Proving the ground-state spin of a seven-site cluster with eight bonds as the repulsion varies

The seven sites have one orbital each, and the eight bonds are 1–2–3–4, 1–5, 2–5, 3–5, 3–6 and 3–7. The Hamiltonian is H = −t Σ hᵢⱼ + U Σ nᵢ↑nᵢ↓, where hᵢⱼ = Σσ (c†ᵢσ cⱼσ + h.c.) hops along a bond. Here t = 1, so energies are in units of t.

E(S) is the finite model's lowest energy with seven electrons and total spin S. Which spin is lowest at each point of 1 ≤ U ≤ 3?

Lower bounds are rounded down, intervals where the spin is proved are rounded inwards, and those that contain a crossing outwards. Percentages come from the printed intervals.

The one-electron levels are −2.833, −1.188, 0 (twice), 0.804, 1 and 2.217, so seven free electrons leave an open shell, with three in the two orbitals at 0. Values on a grid prove nothing in between, but each E is a minimum of functions linear in U, and so is concave. It therefore lies above the chord through any two lower bounds, between their points, and below the straight line ⟨H(U)⟩ of any one trial state, whose slope is that state's number of doubly occupied sites. The lower bounds below come from verified Cholesky factorizations (the numbers of multiplets are 784 for S = 1/2 and 392 for S = 3/2; 0.7 s in all), and the lines from the lowest state at each point, rounded upwards.

U | E(1/2) ≥ | line above E(1/2) | E(3/2) ≥ | line above E(3/2) | other spins ≥
1 | −6.3275 | −7.9128 + 1.5854U | −5.9981 | −7.1539 + 1.1559U | −4.2865
1.85 | −5.0844 | −7.5424 + 1.3288U | −5.0815 | −6.9283 + 0.9983U | −3.7037
2 | −4.8891 | −7.4396 + 1.2754U | −4.9340 | −6.8721 + 0.9692U | −3.6082
3 | −3.9581 | −6.1895 + 0.7439U | −4.0634 | −6.3809 + 0.7726U | −3.0314

The lines above E(3/2) from U = 2 and 3 meet at U ≈ 2.4985, at a height of −4.4506. The nearest rival chord, under E(1/2), is at −4.4250 there and clears both ends too, so S = 3/2 on that whole interval. Between U = 1.85 and 2, the chord under E(3/2) minus the line −7.5424 + 1.3288U above E(1/2) goes from 0.00262 to −0.0492, which gives S = 1/2 from 1.85 up to 1.8575. Between U = 2 and 1.85, the chord under E(1/2) minus the line −6.8721 + 0.9692U above E(3/2) goes from 0.0446 to −0.00532, which gives S = 3/2 from 2 down to 1.866. The points were chosen one at a time, each near the middle of a long stretch that was still open. Using every interval's chords and the lines from its two ends, they decide this much:

point added | proved | share of the range left open
1 and 3 | S = 1/2 on (1, 1.53); S = 3/2 on (2.75, 3) | 61%
2 | S = 1/2 on (1, 1.78); S = 3/2 on (1.91, 3) | 6.5%
1.85 | S = 1/2 on (1, 1.8575); S = 3/2 on (1.8598, 3) | 0.12%

The doublet and the quartet cross somewhere in 1.8575 ≤ U ≤ 1.8598. At U = 1.85 their lines' slopes are 1.3288 and 0.9983, so raising U favours the quartet.